Frenkel–Kontorova chain in the potential 1.5(1 − cos x) + 0.2(1 − cos 2x)

An infinite classical chain has atoms at real positions xᵢ, measured as phases of the substrate (radians in H), and H = Σ [W(xᵢ₊₁ − xᵢ) + V(xᵢ)], with W(d) = (d − a)²/2 and V(x) = 1.5(1 − cos x) + 0.2(1 − cos 2x). Bound the least energy per site, E₀, over all configurations and mean spacings, for a = 40°, 75°, 90°, 105°, 150° and 170°.

Bounds are rounded outwards (lower ones down, upper ones up). Gaps come from the printed bounds.

Give the link from x to y the energy W(y − x) + (V(x) + V(y))/2 + u(y) − u(x). For any bounded u the last two terms telescope, so the cheapest link bounds E₀ from below. The symmetry (x, y) → (−y, −x) allows an odd u, so take u = Σ bₘ sin mx, with m = 1 to n. A linear program chooses the bₘ, and interval arithmetic on a refined grid, with a bound on the curvature between its points, proves each minimum. By periodicity only |y − x − a| ≤ π matters.

For a = 40°, the trial state, from a search of periodic ones, has every x = 0°. It gives E₀ ≤ 0.24370, while states with mean steps of 51.4° and 60° lie 344% and 402% higher (such comparisons use unrounded energies, and omit rivals with periods over 7 sites, which can lie closer or slightly lower). With u = 0 a cheapest link runs from about −13° to 13°, and changes sin x by 0.45, which a chain cannot do on average. Percentages are relative to the upper bound.

n | bₘ | lower bound | gap
0 | – | 0.0884 | 64%
1 | 0.7 | 0.24369 | 0.0041%

For a = 75°, the trial state has every x = 0°. It gives E₀ ≤ 0.85674, while states with mean steps of 51.4° and 60° lie 34% and 40% higher. With u = 0 a cheapest link runs from about −24° to 24°, and changes sin x by 0.81.

n | bₘ | lower bound | gap
0 | – | 0.306 | 64%
1 | 1.144 | 0.84803 | 1.0%
2 | 1.18, 0.06 | 0.85671 | 0.0035%

For a = 90°, the trial state has every x = 0°. It gives E₀ ≤ 1.23371, while states with mean steps of 51.4° and 60° lie 4.6% and 5.4% higher. With u = 0 a cheapest link runs from about −30° to 30°, and changes sin x by 1.0.

n | bₘ | lower bound | gap
0 | – | 0.437 | 65%
1 | 0.89 | 1.074 | 13%
2 | 0.89, 0.20 | 1.2080 | 2.1%
3 | 0.8247, 0.1936, 0.1166 | 1.23367 | 0.0032%

For a = 105°, the trial state takes x = 47.1°, 180°, 312.9°, 360° and repeats 360° further on, a mean step of 90°. It gives E₀ ≤ 1.41137, while states with mean steps of 72° and 102.9° lie 1.9% and 1.9% higher. With u = 0 a cheapest link runs from about −35° to 35°, and changes sin x by 1.1.

n | bₘ | lower bound | gap
0 | – | 0.589 | 58%
1 | 0.685 | 1.245 | 12%
2 | 0.64, 0.12 | 1.3707 | 2.9%
3 | 0.5718, 0.1086, 0.0536 | 1.40371 | 0.54%
5 | not listed | 1.41119 | 0.013%

For a = 150°, the trial state takes x = 44.7°, 217.4°, 360°, 502.6°, 675.3° and repeats 720° further on, a mean step of 144°. It gives E₀ ≤ 1.53496, while states with mean steps of 154.3° and 120° lie 0.36% and 4.0% higher. With u = 0 a cheapest link runs from about −52° to 52°, and changes sin x by 1.6.

n | bₘ | lower bound | gap
0 | – | 1.147 | 25%
1 | 0.227 | 1.4981 | 2.4%
2 | 0.210, 0.015 | 1.5020 | 2.1%
3 | 0.2331, 0.0102, −0.0150 | 1.5104 | 1.6%
5 | not listed | 1.53160 | 0.22%
8 | not listed | 1.53400 | 0.063%

For a = 170°, the trial state takes x = 0°, 180° and repeats 360° further on, a mean step of 180°. It gives E₀ ≤ 1.51524, while states with mean steps of 154.3° and 144° lie 4.0% and 7.7% higher. With u = 0 a cheapest link runs from about −61° to 61°, and changes sin x by 1.7.

n | bₘ | lower bound | gap
0 | – | 1.4296 | 5.7%
1 | 0.05 | 1.5023 | 0.85%
2 | 0.058, −0.014 | 1.50535 | 0.65%
3 | 0.117, −0.062, −0.033 | 1.51379 | 0.096%

The lower bounds took 5 s.